Gap at charge neutrality of a Dirac cone in a centred rectangular superlattice with plane group c2mm

In the infinite plane, H = σ·p + U + mσz with p = −i∇ and

U = 0.8 C₁
m = 0.5
C₁ = cos x cos y

The coordinates are the phases of the reciprocal basis vectors b₁ and b₂, the second anticlockwise of the first, and energies are in units of ħ|b₁| times the cone's velocity. Reciprocal vectors G = (h, j) have integer entries with h + j even, and |G|² = h² + 0.5j². Number the bands in order as …, −1, 1, …, continuing from the bare cones. Bound Δ = min E₁(k) − max E₋₁(k).

Bounds, including those on ‖W‖ and |k| below, are rounded outwards (lower ones down, upper ones up). Percentages and bounds on Δ come from the printed numbers.

Term-by-term estimates bound the two entries of W = U + mσz: −0.3 ≤ 0.5 + 0.8 C₁ ≤ 1.3 and −1.3 ≤ −0.5 + 0.8 C₁ ≤ 0.3. So ‖W‖ ≤ 1.3.

H has no lowest level, so a truncated matrix A gives no bound by itself. In the window |E| < 0.71, and for |k| ≤ 0.750, an omitted wave keeps a margin d = |G| − 0.750 − 1.3 − 0.71. If every d is positive, the omitted block of H − E has an inverse between ±1/d, even while W is being switched on. So by the Schur complement, with N states kept, bands −1 and 1 lie between levels N/2 and N/2 + 1 of A − R and the same levels of A + R, where R = Σ W|p⟩⟨p|W/d over the omitted states. A bound counts only if it falls inside the window. Where a coarse search puts the edges:

states | least d | E₋₁ at Γ, in A | certified | E₁ at Γ, in A | certified
18 | (√5.5 − 0.750) − 2.01 ≈ −0.41 | −0.3974 | no bound | 0.3974 | no bound
46 | (√12 − 0.750) − 2.01 ≈ 0.70 | −0.39413 | [−0.39422, −0.39404] | 0.39413 | [0.39404, 0.39422]

In A, E₋₁ is too low with 18 states, and E₁ is too high with 18 states. The lattice's symmetries, with the spin turned to match and time reversed for each reflection, leave 1/4 of the zone, a quadrilateral with corners Γ = (0, 0), (0, 1), (3/4, 0) and (1/4, 1).

k | bare cones | E₋₁ | E₁
Γ | 0, 0 | [−0.395, −0.394] | [0.394, 0.395]
(1/2, 1/2) | −0.61, 0.61 | [−0.570, −0.567] | [0.567, 0.570]
(0, 1) | −0.71, 0.71 | [−0.618, −0.614] | [0.614, 0.618]
(3/4, 0) | −0.75, 0.75 | [−0.611, −0.609] | [0.609, 0.611]

A is affine in k. On a triangle, the top Ritz value of A + R in the centre's states up to band −1 is convex, and so greatest at a corner. Six triangles give E₋₁ ≤ −0.308:

corners | top Ritz value there
Γ, (0, 1), (1/8, 1/2) | −0.308, −0.574, −0.489
Γ, (3/8, 0), (1/2, 1/2) | −0.320, −0.481, −0.533
Γ, (1/2, 1/2), (1/8, 1/2) | −0.321, −0.534, −0.479
(1/8, 1/2), (0, 1), (1/4, 1) | −0.475, −0.602, −0.597
(1/8, 1/2), (1/2, 1/2), (1/4, 1) | −0.477, −0.539, −0.585
(3/8, 0), (3/4, 0), (1/2, 1/2) | −0.480, −0.586, −0.538

For E₁, add to A − R a large multiple of the projector on the centre's states up to band −1. By its rank, the least eigenvalue is still at most the level that bounds E₁. That is concave, and so least at a corner. Six triangles give E₁ ≥ 0.307:

corners | least eigenvalue there
Γ, (0, 1), (1/8, 1/2) | 0.307, 0.573, 0.489
Γ, (3/8, 0), (1/2, 1/2) | 0.320, 0.481, 0.533
Γ, (1/2, 1/2), (1/8, 1/2) | 0.320, 0.533, 0.479
(1/8, 1/2), (0, 1), (1/4, 1) | 0.474, 0.602, 0.597
(1/8, 1/2), (1/2, 1/2), (1/4, 1) | 0.477, 0.538, 0.584
(3/8, 0), (3/4, 0), (1/2, 1/2) | 0.479, 0.586, 0.538

Conversely, E₋₁ ≥ −0.39422 at Γ and E₁ ≤ 0.39422 there too, so Δ ≤ 0.78844. The slack is the distance to that, as a share of its size. Now bisect the worst cell repeatedly, each half keeping its parent's bound if that is better.

triangles | max E₋₁ ≤ | min E₁ ≥ | Δ ≥ | slack | time
6 + 6 | −0.308 | 0.307 | 0.615 | 22% | 48 ms
24 + 24 | −0.3922 | 0.3921 | 0.7843 | 0.53% | 0.2 s
100 + 100 | −0.39404 | 0.39404 | 0.78808 | 0.046% | 0.9 s

So 0.78808 ≤ Δ ≤ 0.78844. Discarding the cells whose bounds rule them out puts the maximum within 0.024 of Γ and the minimum within 0.024 of Γ, up to symmetry.